Lowest subband of a wire of L-shaped section with 350 meV barriers

In this cross-section the outer rectangles reach to infinity. The inner columns are 4 and 6 nm wide, and the inner rows, from the top, 3 and 5 nm high.

  1    2    3    4
  5   [6]   7    8
  9  [10] [11]  12
 13   14   15   16

Brackets mark the well material, with V = 0 and effective mass m = 0.067. Elsewhere V = 350 meV and m = 0.1. Bound the lowest level E of −∇·c∇ + V in the plane, where c = (38.1/m) meV·nm². Where is the coarse lower bound's slack?

Bounds are rounded outwards (lower ones down, upper ones up). Gaps come from the printed bounds.

In meV and nm, c = 568.7 in the well and 381.0 outside. Motion along any one column or row costs at least that line's one-dimensional lowest level ε.

line | well widths | ε ≥
column 1, 5, 9, 13 | no well | 350
column 2, 6, 10, 14 | 8 nm | 45.3
column 3, 7, 11, 15 | 5 nm | 84.8
column 4, 8, 12, 16 | no well | 350
row 1, 2, 3, 4 | no well | 350
row 5, 6, 7, 8 | 4 nm | 110
row 9, 10, 11, 12 | 10 nm | 32.6
row 13, 14, 15, 16 | no well | 350

With ε as the potential along the other axis, and the smaller c throughout, the adiabatic bound is E ≥ 92.4 by columns and 85.4 by rows. Hard walls around a 10×5 nm rectangle give E ≤ 568.7×π²/20 ≤ 280.7, already a bound state.

Hersch's method gives each shared border its own number p, and adds p∫ψ² over that border to the energy on one side and −p∫ψ² on the other, which changes nothing in total. Each rectangle then separates into intervals with these Robin coefficients at their ends (c∂ψ/∂n + pψ = 0), and E is at least the lowest rectangle's level. The table gives each interval's two coefficients and its ground state, with rounded constants and coordinates measured within the rectangle, and adds up the exact levels, each rounded down.

rectangle | x ends: ground state | y ends: ground state | level ≥
1 | (open, −214): exp(0.562x) | (−220, open): exp(−0.577y) | 350 − 120.2 − 127.1 = 102.7
2 | (214, 208): cos(0.446x − 0.90) | (−350, open): exp(−0.919y) | 350 + 75.8 − 321.6 = 104.2
3 | (−208, 90): cosh(0.547(6−x) + 0.46) | (−224, open): exp(−0.588y) | 350 − 113.9 − 131.7 = 104.4
4 | (−90, open): exp(−0.236x) | (−292, open): exp(−0.766y) | 350 − 21.3 − 223.8 = 104.9
5 | (open, −322): exp(0.845x) | (−36, 220): sin(0.266(3−y) + 0.43) | 350 − 272.2 + 26.9 = 104.7
6 | (322, 144): cos(0.387x − 0.97) | (−96, 350): sin(0.176(3−y) + 0.28) | 85.3 + 17.5 = 102.8
7 | (−144, 150): sinh(0.378(6−x) + 1.9) | (−270, 224): cosh(0.711(3−y) + 1.2) | 350 − 54.4 − 192.4 = 103.2
8 | (−150, open): exp(−0.394x) | (−268, 292): sinh(0.703(3−y) + 1.6) | 350 − 59.1 − 188.1 = 102.8
9 | (open, −324): exp(0.850x) | (214, 36): sin(0.285y + 0.47) | 350 − 275.6 + 30.8 = 105.2
10 | (324, 8): sin(0.288x + 0.47) | (320, 96): sin(0.312y + 0.51) | 47.1 + 55.3 = 102.4
11 | (−8, 342): sin(0.197(6−x) + 0.32) | (318, 270): cos(0.376y − 0.98) | 22.0 + 80.3 = 102.3
12 | (−342, open): exp(−0.898x) | (206, 268): sin(0.398(5−y) + 0.52) | 350 − 307.0 + 60.4 = 103.4
13 | (open, −220): exp(0.577x) | (open, −214): exp(0.562y) | 350 − 127.1 − 120.2 = 102.7
14 | (220, −18): sin(0.245x + 0.40) | (open, −320): exp(0.840y) | 350 + 22.8 − 268.8 = 104.0
15 | (18, 226): sin(0.233(6−x) + 0.37) | (open, −318): exp(0.835y) | 350 + 20.6 − 265.5 = 105.1
16 | (−226, open): exp(−0.593x) | (open, −206): exp(0.541y) | 350 − 134.1 − 111.4 = 104.5

Hence E ≥ 102.3, set by rectangle 11. Subdividing tightens this. Each row below uses the optimal p on its grid for the lower bound, and Rayleigh–Ritz with piecewise biquadratic functions for the upper one. Those end in exponential tails.

parts per inner side | per open side | numbers p | lower | upper | gap/upper | time
1 | 1 | 24 | 102.7 | 104.9 | 2.1% | 9 ms
2 | 2 | 112 | 103.59 | 104.49 | 0.86% | 20 ms
4 | 4 | 480 | 104.02 | 104.28 | 0.25% | 60 ms
8 | 8 | 1984 | 104.165 | 104.223 | 0.056% | 0.3 s
16 | 17 | 8580 | 104.203 | 104.218 | 0.014% | 1.3 s

Against 104.218, the adiabatic 92.4 is 11% too low, Hersch's 102.3 is 1.8% too low, and the hard-wall value is 2.69 times as high.

With undivided rectangles, the best p makes all 16 levels equal, and their Lagrange multipliers act as probabilities. On the best trial state the 16 inequalities have a total slack of 104.218 − 102.7 ≈ 1.5. The shares, uncertified, are:

rectangle | multiplier | trial probability | slack
11 | 44.4% | 44.4% | 16.8%
10 | 34.4% | 35.3% | 20.0%
6 | 11.0% | 9.6% | 14.3%
7 | 3.2% | 3.6% | 43.1%
15 | 2.2% | 2.1% | 0.3%
9 | 1.5% | 1.5% | 0.4%
14 | 1.2% | 1.4% | 0.2%
12 | 0.7% | 0.7% | 0.5%
5 | 0.6% | 0.6% | 0.2%
2 | 0.5% | 0.5% | 0.5%
3 | 0.1% | 0.1% | 0.9%
13 | 0.1% | 0.1% | 0.7%
8 | <0.1% | <0.1% | 1.3%
the other three together | 0.1% | 0.1% | 0.8%